Zero-point energy of ⁷Li³²S⁻ from local energies

The ¹Σ⁺ state of ⁷Li³²S⁻, not rotating, is modelled in cm⁻¹ on the whole line by

H = −5.743 d²/dx² + V, V = 17050y² + 800y³ + 300y⁴, y = 1 − e⁻ˣ < 1.

Here x = 1.4(r − 2.084) for a bond length r in Å, and the reduced mass 5.7535 u gives the kinetic coefficient K = 5.743. V was fitted to CCSD(T)/def2-TZVPPD energies from 1.74 to 2.64 Å (rms error 3 cm⁻¹ about its unrounded minimum) and made to keep a single well outside that range; the rounded numbers define H.

Enclose the lowest eigenvalue E₀, and test the spectroscopic formulas for ⁷Li³²S⁻ against it. All claims are about this model, not about experiment.

Bounds, including any figure marked "at least", are rounded outwards (lower ones down, upper ones up). Slacks and percentages come from the printed numbers.

Expanding, V = 17050(x² − 0.9531x³ + 0.5305x⁴ + …). Perturbation theory then gives levels Y₀₀ + ωₑ(v + ½) − ωₑxₑ(v + ½)², with ωₑ = 2√(5.743·17050) = 625.837519, ωₑxₑ = 5.210933 and Dunham's constant Y₀₀ = 0.001445.

A Morse curve D(y − η)² has levels (2v + 1)√(KD)(1 − η) − K(v + ½)². With D = 16529 and η = −0.0005, V minus that curve is about −0.004132 − 16.53y + 521y² + 800y³ + 300y⁴, which is at least −0.14 (lowest at y = 0.015). So

E₀ ≥ √(5.743·16529)·1.0005 − 5.743/4 − 0.14 ≥ 306.6.

For A = d/dx + W(y), H = K A†A + U with U = V − KW² + K(1 − y)dW/dy, so E₀ ≥ min U. A linear W repeats the Morse comparison. A term wy² in W would cancel the 800y³ at w ≈ 1.28, and keeps U bounded below for |w| < √(300/5.743) = 7.23. Take

W = −0.47655 + 54.483y + 1.277y²,
U ≈ 311.5916 − 0.007194y − 5.183y² + 0.864y³ + 290.6y⁴.

U has minima 311.5685 at y = −0.095 and 311.5686 at y = 0.094, so E₀ ≥ 311.568. That removes 99% of the Morse bound's slack. It is still 0.049 under the best upper bound below, 311.617146. In an uncertified grid solution the discarded K⟨A†A⟩ accounts for 2.2×10⁻⁵ cm⁻¹, and the rest is the mean of U above the bound.

From above, take φ = exp(−54.03x − 54.5e⁻ˣ). Integrating by parts, 109⟨yⁿ⁺¹⟩ = (0.94 − n)⟨yⁿ⟩ + n⟨yⁿ⁻¹⟩, so ⟨y⟩ = 0.008624, ⟨y²⟩ = 0.0091695649, ⟨y³⟩ = 6.906×10⁻⁵ and ⟨y⁴⟩ = 0.0002511. The kinetic energy is 5.743·54.03/2, and

E₀ ≤ ⟨H⟩ ≈ 155.14715 + 156.34108 + 0.05525 + 0.07532, at most 311.6188.

The local energy Hφ/φ ≈ 311.72 − 18.78y − 8.146y² + 800y³ + 300y⁴ has variance σ² = 2.9393. Also V ≥ 16550(y + 0.002)² − 3, which puts E₁ above 910.8. Temple's inequality, E₀ ≥ ⟨H⟩ − σ²/(E₁ − ⟨H⟩), then lowers ⟨H⟩ by 2.9393/(910.8 − 311.6188) ≈ 0.00491, to E₀ ≥ 311.6138.

Now multiply φ by a polynomial F(y). Any positive ψ gives Barta's bound E₀ ≥ min Hψ/ψ, which is the factorization with W = −ψ′/ψ; a linear program chooses F for it. Temple's bound uses the F of lowest energy (Ritz's). Each slack is the distance below 311.617146, relative to the anharmonic shift |E₀ − ωₑ/2| = 1.30.

degree ≤ | Barta | slack | Temple | slack | Ritz (upper) | time
0 | −1283.4 | 123000% | 311.6138 | 0.26% | 311.6188 | 200 ms
2 | 308.4 | 247% | 311.6140 | 0.24% | 311.6187 | 400 ms
4 | 311.43 | 14% | 311.617134 | 0.00092% | 311.617149 | 500 ms
6 | 311.6111 | 0.47% | 311.617145 | 7.7×10⁻⁵% | 311.617146 | 800 ms
8 | 311.61681 | 0.026% | 311.617145 | 7.7×10⁻⁵% | 311.617146 | 1.2 s

Barta's certificate for degree ≤ 6 is F = 1 + 0.006724y + 0.01006y² − 0.41711y³ − 0.4328y⁴ − 0.297y⁵ + 0.131y⁶. Its local energy dips to 311.61125 at y = −0.200, 311.61116 at y = −0.023 and 311.61119 at y = 0.135, while φ has an rms width of 0.095 in y. Sturm's theorem shows that neither F nor (H − 311.6111)(Fφ)/φ has a root with y ≤ 1.

Barta's bound passes Temple's for φ alone at degree 8. For ⁷Li³²S⁻ the best enclosure is 311.617145 ≤ E₀ ≤ 311.617146 cm⁻¹. Hence ωₑ/2 = 312.92 is too high by at least 1.3, ωₑ/2 − ωₑxₑ/4 = 311.61603 is too low by at least 0.0011 and ωₑ/2 − ωₑxₑ/4 + Y₀₀ = 311.617471 is too high by at least 0.00032.

Gaps and ratios use the printed bounds unless stated. Intermediate decimals and uncertified values are each rounded from full precision. The final lower bound is the table's at degree 6, and the worked certificates are lower rungs.